Raising a 2-RDM bound without knowing the answer: 8 electrons in 6 orbitals of the molecule O=COF with its C–O3 bond stretched to 2.75 Å

The molecule CHFO₂ (SMILES O=COF, with its heavy atoms numbered from the left), with its C–O3 bond stretched from 1.31 to 2.75 Å. Bond lengths in Å: O1–C 1.18; O3–F 1.44. We keep 8 electrons in 6 localized RHF/6-31G orbitals, and freeze the other 24. Filled in the mean field: 1 = s(F), 2 = σ(O3–F), 3 = σ(C–O3), 4 = p(O3). Empty: 5 = σ*(O1–C–O3), 6 = σ*(O3–F).

H = Σ h_pq E_pq + ½ Σ (pq|rs)(E_pq E_rs − δ_qr E_ps), where E_pq = a_p†a_q + b_p†b_q, and a and b annihilate up and down electrons. Our bounds are for this finite model, defined by these rounded integrals, with h_pq = h_qp, (pq|rs) = (qp|rs) = (rs|pq) and all others zero. Repulsion integrals under 5 were replaced by their mean field. All energies are in millihartree.
h11 = −4684, h22 = −4664, h33 = −3597, h44 = −4052, h55 = −1878, h66 = −4095, h12 = −444, h13 = −5, h15 = 13, h16 = 239, h23 = −107, h25 = −89, h26 = −64, h35 = 809, h36 = −22, h56 = 40
(11|11) = 950, (11|22) = 657, (11|33) = 278, (11|44) = 311, (11|55) = 179, (11|66) = 552, (22|22) = 762, (22|33) = 437, (22|44) = 508, (22|55) = 228, (22|66) = 684, (33|33) = 587, (33|44) = 602, (33|55) = 332, (33|66) = 525, (44|44) = 795, (44|55) = 279, (44|66) = 621, (55|55) = 491, (55|66) = 255, (66|66) = 719
(12|12) = 72, (16|16) = 60, (23|23) = 16, (24|24) = 19, (26|26) = 229, (34|34) = 32, (35|35) = 111, (36|36) = 24, (45|45) = 7, (46|46) = 31, (56|56) = 7
(11|12) = −32, (11|15) = −13, (11|16) = 57, (11|23) = 10, (11|25) = 22, (11|26) = −240, (11|35) = −55, (11|56) = −14, (22|12) = 71, (22|16) = −60, (22|23) = 17, (22|25) = 20, (22|26) = −97, (22|35) = −114, (22|36) = 8, (22|56) = −8, (33|12) = 16, (33|16) = −44, (33|23) = 11, (33|26) = 137, (33|35) = −136, (33|36) = 6, (44|12) = 18, (44|16) = −55, (44|23) = 11, (44|25) = 9, (44|26) = 173, (44|35) = −178, (44|56) = 6, (55|12) = 6, (55|15) = 5, (55|16) = −15, (55|25) = −11, (55|26) = 41, (55|35) = 68, (55|56) = 6, (66|12) = 37, (66|16) = −55, (66|23) = 14, (66|25) = 17, (66|26) = 28, (66|35) = −150, (66|36) = 5
(12|16) = −62, (12|26) = −22, (16|26) = −14, (16|35) = 16, (23|25) = −5, (23|35) = −7, (23|36) = 18, (23|56) = −9, (24|46) = 23, (25|26) = −7, (25|35) = −8, (25|36) = −8, (26|35) = −54, (26|56) = 10, (34|45) = −15, (36|56) = −11

We want a good lower bound on the energy E of the lowest singlet, and will compare with a trial state only at the end. The variational 2-RDM (two-electron reduced density matrix) lower bound, or bootstrap, is a semidefinite program. Its unknowns are the one- and two-body moments (expectation values), and it minimizes ⟨H⟩ under conditions that the true state meets. The moments that it finds, the minimizer, need not be those of any state. They can be taken real, and averaged over spin rotations and the changes of orbitals' signs that leave H unchanged. We start with the sum rules ⟨N⟩ = 8, ⟨E_pq N⟩ = 8⟨E_pq⟩ and ⟨S²⟩ = 0, and with ⟨O†O⟩ ≥ 0 for every O that removes two electrons (the P condition), adds two (Q) or moves one (G). At each step we try further conditions, going on to larger ones, up to a limit, if none gains much. We shortlist them by their results, and from that list keep the cheapest that gains at least nine tenths as much as the best.

For orbital 1, say, α1 = a1†a1, β1 = b1†b1, α1′ = 1 − α1, n1 = E11, m1 = 2 − n1, S1 is its spin, and s1 projects on single occupation. Numbers are computed in floating point unless they are called proved. Proved bounds are rounded outwards. Unproved energies and gains can be off by 1 in their last digit, as we round them so that they add up. Working uses the printed numbers, an expectation value given without working uses the unrounded moments, and a 0 may be a small number rounded.

Step 1. P, Q and G give −20086.301. We show a few of the moments, rounded, in units of 10⁻⁴.
moment | meaning | minimizer
n5 | electrons in σ*(O1–C–O3) | 1226
m3 | holes in σ(C–O3) | 1206
n6 | electrons in σ*(O3–F) | 928
m3n5 | holes in σ(C–O3) times electrons in σ*(O1–C–O3) | 1920
m2n6 | holes in σ(O3–F) times electrons in σ*(O3–F) | 1472
n5n6 | electrons in σ*(O1–C–O3) times electrons in σ*(O3–F) | 637
S3·S5 | spin correlation of σ(C–O3) and σ*(O1–C–O3) | −357
S2·S6 | spin correlation of σ(O3–F) and σ*(O3–F) | −94
S5·S6 | spin correlation of σ*(O1–C–O3) and σ*(O3–F) | −79
E53² | a pair from σ(C–O3) to σ*(O1–C–O3) | −3514
E62² | a pair from σ(O3–F) to σ*(O3–F) | −3395
E53 | an electron from σ(C–O3) to σ*(O1–C–O3) | 2108

Erdahl's T1 condition is ⟨O†O + OO†⟩ ≥ 0 for any sum O of products of three annihilators. The three-body terms cancel. T2 is like T1, but for products of a creator followed by two annihilators. The negative eigenvalues of the whole T1 matrix, over spin orbitals, add up to −936 in those units, with most weight on products of the orbitals 356 (14%), 236 (14%), 256 (13%) and 235 (13%). Those of T2 add up to −6157, led by 5†36 (5%), 3†26 (5%), 3†25 (5%) and 6†35 (4%).

To find the numbered tests, we scan thousands of simple inequalities at the minimizer, and pick a few that it breaks, favouring short ones with a large estimated gain.

(1) The spin of σ(C–O3) can couple to σ*(O3–F) only while that holds one electron, and S3·S6 is −¾ in a singlet and ¼ in a triplet. So S3·S6 ≤ ¼ s6.
⟨¼ s6 − S3·S6⟩ = ¼(165) − 73 ≈ −32, which is impossible.

(2) This tests the amplitude for moving an electron from σ(C–O3) to σ*(O1–C–O3) with the T2 operators u = b3†a3a5, v = b6†a5a6 and w = b6†a3a6, writing (u,v) for ⟨u†v + vu†⟩.
(u,u) = ⟨α3β3′α5 + α3′β3α5′⟩ = ⟨α3′ − α3′β3′ − α3′α5 + β3′α5⟩ = 603 − 362 − 599 + 361 = 3
(v,v) = ⟨α5α6β6′ + α5′α6′β6⟩ = ⟨β6 + α5α6 − α5β6 − α6β6⟩ = 464 + 133 − 186 − 382 = 29
(w,w) = ⟨α3α6β6′ + α3′α6′β6⟩ = ⟨α6 − α3′α6 + α3′β6 − α6β6⟩ = 464 − 128 + 177 − 382 = 131
(u,v) = ⟨a3†b6†b3a6⟩ = −49
(u,w) = ⟨−a5†b6†b3a6⟩ = −47
(v,w) = ⟨a5†a3α6 − a5†a3β6⟩ = 51 − 98 = −47
For O = 3u + 2v + w, (O,O) = 9(3) + 4(29) + 131 + 12(−49) + 6(−47) + 4(−47) = −784, which is impossible.

Braces limit O to some orbitals. Three sets in braces give the orbitals for each of O's three factors. Doublet or quartet limits O to that spin. We can ask that a few orbitals have a positive reduced density matrix, with only the electron numbers and spins that the other orbitals can complete. Its higher moments are new unknowns, shared with any other condition on those orbitals.
A condition's cost is its number of Lagrange multipliers: one for an equation or inequality, and r(r + 1)/2 for each spin block with r rows, which makes 2034 for P, Q and G. Its least eigenvalue is that of its matrix at the current minimizer, in the moments' units, with a row for each distinct product of operators. Its gain is the rise in the bound when we add it and solve again. A density matrix has a row for each allowed state. Higher moments are chosen to make the least eigenvalue as large as possible, even where kept conditions share them.
To search for good orbitals for a type of condition, we estimate the gains of many choices, solve with up to three of the most promising, and list the best. Other candidates may just take the orbitals of a numbered test. In all we solve with 14 conditions, and list 8.
condition | cost | least eigenvalue | gain
(1) alone | 1 | – | 0.264
(2) with any coefficients | 6 | −57 | 0.554
density matrix of {3,6} | 15 | −18 | 0.323
T1 on {3,5,6} | 37 | −31 | 0.378
(2) for every choice of orbitals | 120 | – | 0.506
quartet T2 on {2,3,6}†{5,6}{2,3,6} | 120 | −80 | 2.016
T1 on {3,6}{2,5,6}{3,5,6} | 146 | −63 | 1.495
T2 on {1,2,3,6}†{6}{3,5} | 172 | −82 | 1.055
We keep quartet T2 on {2,3,6}†{5,6}{2,3,6}, and the bound rises to −20084.285.

Step 2. From here on we mostly pick moments that have changed a lot, or that a test below depends on.
moment | meaning | last minimizer | minimizer
S3·S6 | spin correlation of σ(C–O3) and σ*(O3–F) | 73 | 36
S4·S5 | spin correlation of p(O3) and σ*(O1–C–O3) | −7 | −38
E61 | an electron from s(F) to σ*(O3–F) | −551 | −583
E54E43 | electrons from p(O3) to σ*(O1–C–O3) and from σ(C–O3) to p(O3) | −2 | 34
E62E35 | electrons from σ(O3–F) to σ*(O3–F) and from σ*(O1–C–O3) to σ(C–O3) | −535 | −444

The negative eigenvalues of T1 add up to −312, led by 235 (17%), 356 (14%), 256 (11%) and 266 (10%). Those of T2 add up to −2505, led by 5†36 (5%), 6†26 (5%), 2†26 (4%) and 3†25 (4%).

(3) This tests the amplitude for moving an electron from σ(C–O3) to σ*(O1–C–O3) with the T2 operators u = b4†a4a5 and v = b4†a3a4.
(u,u) = ⟨α4β4′α5 + α4′β4α5′⟩ = ⟨α4′ − α4′β4′ − α4′α5 + β4′α5⟩ = 43 − 21 − 34 + 9 = −3, which is already impossible
(v,v) = ⟨α3α4β4′ + α3′α4′β4⟩ = ⟨β4′ + α3′α4′ − α3′β4′ − α4′β4′⟩ = 43 + 4 − 6 − 21 = 20
(u,v) = ⟨a5†a3α4′ − a5†a3β4′⟩ = 4 − (−8) = 12
For O = 2u − v, (O,O) = 4(−3) + 20 − 4(12) = −40, which is impossible.

We solve with 20 conditions, and list 11.
condition | cost | least eigenvalue | gain
(3) alone | 1 | – | 0.087
density matrix of {3,5,6} | 91 | −2.8 | 0.290
(3) for every choice of orbitals | 120 | – | 0.087
T1 on {3,6}{2,5,6}{3,5,6} | 146 | −24 | 0.132
T1 on {2,3,5,6} | 220 | −41 | 0.372
density matrices of {2,3,5}, {3,4,5} and {3,5,6} | 273 | −2.8 | 0.608
quartet T2 on {2,3,5,6} | 300 | −40 | 0.514
T1 on {3,5}{3,5,6}{1,2,5,6} | 328 | −48 | 0.555
density matrix of {2,3,5,6} | 507 | −4.9 | 2.131
T1 on {3,5}{1,2,5,6}{2,3,5,6} | 510 | −49 | 0.813
T2 on {1,2,3,6}†{3,5,6}{3,5,6} | 744 | −56 | 0.861
The last addition has cut the gain of T1 on {3,6}{2,5,6}{3,5,6} from 1.495 to 0.132. We keep the density matrix of {2,3,5,6}, and the bound rises to −20082.154.

Step 3.
moment | meaning | last minimizer | minimizer
m3n6 | holes in σ(C–O3) times electrons in σ*(O3–F) | 454 | 266
n5n6 | electrons in σ*(O1–C–O3) times electrons in σ*(O3–F) | 509 | 282
S4·S5 | spin correlation of p(O3) and σ*(O1–C–O3) | −38 | −8
E32E65 | electrons from σ(O3–F) to σ(C–O3) and from σ*(O1–C–O3) to σ*(O3–F) | 568 | 452
E61E53 | electrons from s(F) to σ*(O3–F) and from σ(C–O3) to σ*(O1–C–O3) | −713 | −809

The negative eigenvalues of T1 add up to −43, led by 266 (23%), 155 (17%), 466 (13%) and 166 (13%). Those of T2 add up to −392, led by 6†26 (4%), 1†34 (4%), 3†35 (4%) and 3†15 (4%).

T2′ extends T2 by letting each of its two squares add its own single annihilators, on any of the same orbitals, to O.
We solve with 18 conditions, and list 10.
condition | cost | least eigenvalue | gain
T2 on {4}†{1,4}{2,3,4,5} | 148 | −2.0 | 0.027
quartet T2 on {1,2,4,6} | 300 | −1.9 | 0.038
T1 on {3,5}{1,3,5}{1,2,5,6} | 328 | −4.1 | 0.075
density matrices of {1,2,4}, {1,4,5}, {3,4,5} and {4,5,6} | 364 | −0.36 | 0.143
density matrix of {1,2,4,6} | 507 | −0.43 | 0.214
T2 on {1,2,3,6}†{3,5,6}{3,5,6} | 744 | −1.0 | 0.004
T2 on {1,2,4,6}†{1,2,4}{2,4,6} | 1896 | −4.4 | 0.130
all of T1 | 2695 | −9.4 | 0.346
T2′ on {1,2,4,6} | 2928 | −4.9 | 0.135
quartet T2 | 4095 | −6.2 | 0.381
We keep all of T1, and the bound rises to −20081.808.

We stop here, as the conditions' gains have become small next to their total so far.

How much is still missing? The bound has risen by 4.493, while the sum of T2's negative eigenvalues, in units of 10⁻⁴, has gone from −6157 to −158. But that sum can't see what T2 itself misses, so a small one doesn't mean a small gap. To know, we need an upper bound.
A configuration lists the number of electrons in each orbital. The upper bound comes from a trial state, here the lowest singlet eigenvector, at −20081.343. Its main configurations, with their weights rounded down, are 222200 88.5%, 221210 3.2%, 220220 2.9%, 202202 2.5%, 211211 0.96%, 212201 0.36%. So the gap was 4.958 and is now 0.465, with 91% of it closed.

These three additions cost 3322. Leaving out each addition in turn would lose 0.000, 0.501 and 0.346. So quartet T2 on {2,3,6}†{5,6}{2,3,6} could now be dropped. For comparison, P, Q and G would leave 1.007 with all of T1 at a cost of 2695, or 0.112 with all of T2′ at a cost of 30201.

For the conditions that we kept, the Lagrange multipliers write H as a constant plus terms with nonnegative expectation values (a sum-of-squares certificate, too long to print). Rounding them and the trial state, checking in exact arithmetic and rounding the result outwards proves −20081.809 ≤ E ≤ −20081.342.
Evaluating the certificate in the trial state shows where the remaining gap is, rounded so as to add up: 0.043 in Q, 0.269 in G, 0.050 in the density matrix of {2,3,5,6} and 0.103 in all of T1. The other conditions have under 0.001 each.